Stark shift of 2-methyl-2-oxazoline at 100 kV/cm

Treat 2-methyl-2-oxazoline (SMILES CC1=NCCO1) as a rigid rotor with principal axes a, b and c, ignoring nuclear spin. Its calculated dipole (B3LYP/def2-SVPD) is 0.74 D along the a axis and 1.09 D along the b axis. With no angular momentum about the field, a state is a function of the field's direction n = (x, y, z) in the frame (a, b, c). In GHz, with its rounded rotational constants, a coupling of 0.5034 per D·kV/cm and L = −i n×∇ on the unit sphere,

H = 7.76 L_x² + 3.42 L_y² + 2.48 L_z² − 37.3x − 54.9y.

Bound its lowest eigenvalue E, and how well 100 kV/cm orients the dipole. All claims are about this model, not about experiment.

Bounds, including derived ones and any figure marked "at least", are rounded outwards (lower ones down, upper ones up), and the field term's minimum is rounded down. Gaps and percentages come from the printed bounds.

The field term alone gives E ≥ −66.3725. To use the kinetic energy, take Barta's bound E ≥ min Hψ/ψ with ψ = exp(k·n). The linear part of this local energy is (5.9k_x − 37.3)x + (10.24k_y − 54.9)y, when k_z = 0, and the rest is −7.76(n×k)_x² − 3.42(n×k)_y² − 2.48(n×k)_z². Cancelling the linear part, with k ≈ (6.32, 5.36, 0), proves E ≥ −360, worse than before. The better choice k = (1.4, 1.7, 0) has

Hψ/ψ ≈ −29.04x − 37.492y − 7.167x² + 11.805xy − 4.861y² − 29.13z².

Add 29.13(x² + y² + z² − 1), which is zero, and complete the squares:

21.96(x + 0.2687y − 0.6611)² + 22.68(y − 0.6544)² + 0.0004z² − 48.443.

Done in exact fractions, this gives E ≥ −48.45.

From above, k = (1.8, 2.2, 0) has |⟨n⟩| = coth 2|k| − 1/(2|k|) = 0.824124, with |k| = 2.84253, and energy (0.824124/2.84253)(2.95·1.8² + 5.12·2.2² − 37.3·1.8 − 54.9·2.2). Hence E ≤ −44.52.

For a convergent ladder, keep the spherical harmonics up to J, and within the rest replace the field term by its minimum, about −66.3725. That lowers H and leaves only shell J + 1 coupled; higher shells lie above 2.48(J + 2)(J + 3) − 66.3725. At J = 0 the coupled levels solve E = −37.3²/[3(−60.47 − E)] − 54.9²/[3(−56.13 − E)], the rest of shell 1 lies at −55.19, and the bound is the least of all these.

J | lower | Ritz (upper) | gap/|E| | time
0 | −77 | 0 | 172% | 4 ms
1 | −66 | −34 | 71% | 5 ms
2 | −51.7 | −42.7 | 20% | 6 ms
3 | −45.34 | −44.56 | 1.7% | 5 ms
4 | −44.848 | −44.806 | 0.094% | 6 ms
5 | −44.8277 | −44.8260 | 0.0038% | 7 ms
6 | −44.827044 | −44.826996 | 0.00011% | 8 ms
7 | −44.827029 | −44.827027 | 4.5×10⁻⁶% | 10 ms

So the exponentials miss E by 8.1% from below and 0.68% from above, and the ladder passes them at J = 3 and J = 3. Second-order perturbation theory, −(37.3²/5.9 + 54.9²/10.24)/3 = −177, is too low by at least 130. Harmonic libration about the field, with quanta 18.14 and 29.12, gives half their sum less 66.3725, or −42.74, too high by at least 2.0. Taken alone, the dipole along a gives [−23.997, −23.996] and the dipole along b gives [−34.201, −34.200]; their sum is too low by at least 13.

E is concave in the field, and its slope against the relative field is −√(37.3² + 54.9²)⟨cos⟩, for the angle between dipole and field. At 99 and 101 kV/cm it is at least −44.28246 and −45.3722, against at most −44.82702 midway. So (−44.28246 + 44.82702)/0.01 ≤ √(37.3² + 54.9²)⟨cos⟩ ≤ (−44.82702 + 45.3722)/0.01, and for 2-methyl-2-oxazoline ⟨cos⟩ lies in [0.82046, 0.82140]. The last Ritz state has ⟨n⟩ = (0.515, 0.642, 0), uncertified, for a dipole along (0.562, 0.827, 0). The next eigenvalue of this H, 5.9 above E without a field, lies in [−25.86569, −25.86566] by the last row's matrices, which is 18.9613 to 18.9614 above it.

Gaps and ratios use the printed bounds unless stated. Intermediate decimals and uncertified values are each rounded from full precision. The comparisons with E use the table's best bounds, which are tighter than the worked exponentials'.